Two unequal rooms joined by three doors

The hard box 0 < x < 21, 0 < y < 10 has a thin hard wall at x = 12, open for 0 < y < 2, 3 < y < 4 and 7 < y < 9. Bound the lowest levels of the continuum −∇².

Bounds, including those on the lowest level's shift, are rounded outwards (lower ones down, upper ones up). Gaps, percentages and the shift come from the printed numbers.

Without the wall, the first levels are 541π²/44100 = 0.1211 and 841π²/44100 = 0.1882. With the doors shut, the first is 61π²/3600 = 0.167235. At energy E, the mode sin qy with q = mπ/10 has κ = √(q² − E), and with unit value at the wall and zero at both ends, its slope drops there by D = κ(coth 12κ + coth 9κ).

Weinstein's method lowers the levels by relaxing ψ = 0 on the wall to the single condition ∫gψ dy = 0. Take g = 8 on (2, 2.25), 5 on (2.25, 2.75), 11 on (2.75, 3), 12 on (4, 4.25), 6 on (4.25, 6.75), 12 on (6.75, 7), 7 on (9, 9.25) and 1 on (9.25, 10), so that G = ∫g sin qy dy = [8 cos(2q) − 3 cos(9q/4) + 6 cos(11q/4) − 11 cos(3q) + 12 cos(4q) − 6 cos(17q/4) + 6 cos(27q/4) − 12 cos(7q) + 7 cos(9q) − 6 cos(37q/4) − cos(10q)]/q. At E = 0.165:

m | κ | D | G | G²/D ≤
1 | 0.2574955i | −5.2196 | 25.5436 | −125.0
2 | 0.47936 | 0.9589 | 0.641 | 0.5
3 | 0.8504 | 1.701 | −5.680 | 19.0
4 | 1.18917 | 2.3783 | 2.8435 | 3.4
5 | 1.5174 | 3.035 | −0.043 | 0.1
6 | 1.8407 | 3.681 | −7.704 | 16.2
7 | 2.1613 | 4.323 | 0.288 | 0.1
8 | 2.480 | 4.960 | −6.655 | 9.0
9 | 2.798 | 5.596 | 4.355 | 3.4
10 | 3.115 | 6.230 | 7.765 | 9.7

The later terms add at most 17.3, for a total of at most −46.3. A negative total means that the constraint removes the one level below E, so λ₁ ≥ 0.165. From above, let ψ solve −∇²ψ = Eψ in each room. Across the doors it is piecewise linear, with 0 at the ends and 3 at 1, 3 at 1.5, 5 at 3.5, 6 at 7.5, 6 at 8 and 5 at 8.5. Its transform is F = [3 sin(q) + 6 sin(3q/2) − 6 sin(2q) − 10 sin(3q) + 20 sin(7q/2) − 10 sin(4q) − 12 sin(7q) + 12 sin(15q/2) + 2 sin(8q) + 8 sin(17q/2) − 10 sin(9q)]/q². At E = 0.167:

m | κ | D | F | F²D ≤
1 | 0.26135026i | −48.75 | 8.492 | −3515
2 | 0.47727 | 0.9547 | −3.497 | 12
3 | 0.8493 | 1.699 | 9.903 | 167
4 | 1.1883 | 2.377 | −3.120 | 24
5 | 1.5167 | 3.033 | 0.921 | 3
6 | 1.840 | 3.680 | 6.738 | 168
7 | 2.161 | 4.322 | −1.128 | 6
8 | 2.480 | 4.960 | 5.693 | 161
9 | 2.7977 | 5.595 | −2.648 | 40
10 | 3.115 | 6.230 | −3.040 | 58

The later terms add at most 175, for a total of at most −2701. This has the sign of ∫|∇ψ|² − Eψ², so λ₁ ≤ 0.167. With several functions of each kind the sums become matrices, whose negative eigenvalues count the levels. The first row below starts afresh, with a constant g on each piece of wall and a single hat function in each door, and later rows subdivide these, most finely near the wall's tips.

functions g, ψ | λ₁ | λ₂ | λ₃ | λ₄ | λ₁'s gap/shift | time
3, 3 | 0.16558 to 0.16636 | 0.2168 to 0.2186 | 0.3660 to 0.3693 | 0.4531 to 0.4612 | 61% | 0.2 s
13, 11 | 0.16584 to 0.16607 | 0.2174 to 0.2179 | 0.3672 to 0.3681 | 0.4596 to 0.4603 | 18% | 0.2 s
26, 22 | 0.165923 to 0.165980 | 0.2175 to 0.2177 | 0.3674 to 0.3678 | 0.4598 to 0.4601 | 4.4% | 0.3 s
55, 49 | 0.1659481 to 0.1659531 | 0.2176 to 0.2177 | 0.3675 to 0.3677 | 0.4599 to 0.4600 | 0.39% | 0.5 s

The shift of λ₁ from the shut room is 0.001281 to 0.001287, and the table divides by the first. That is 2.8% of what removing the wall would give, with 50% of it open.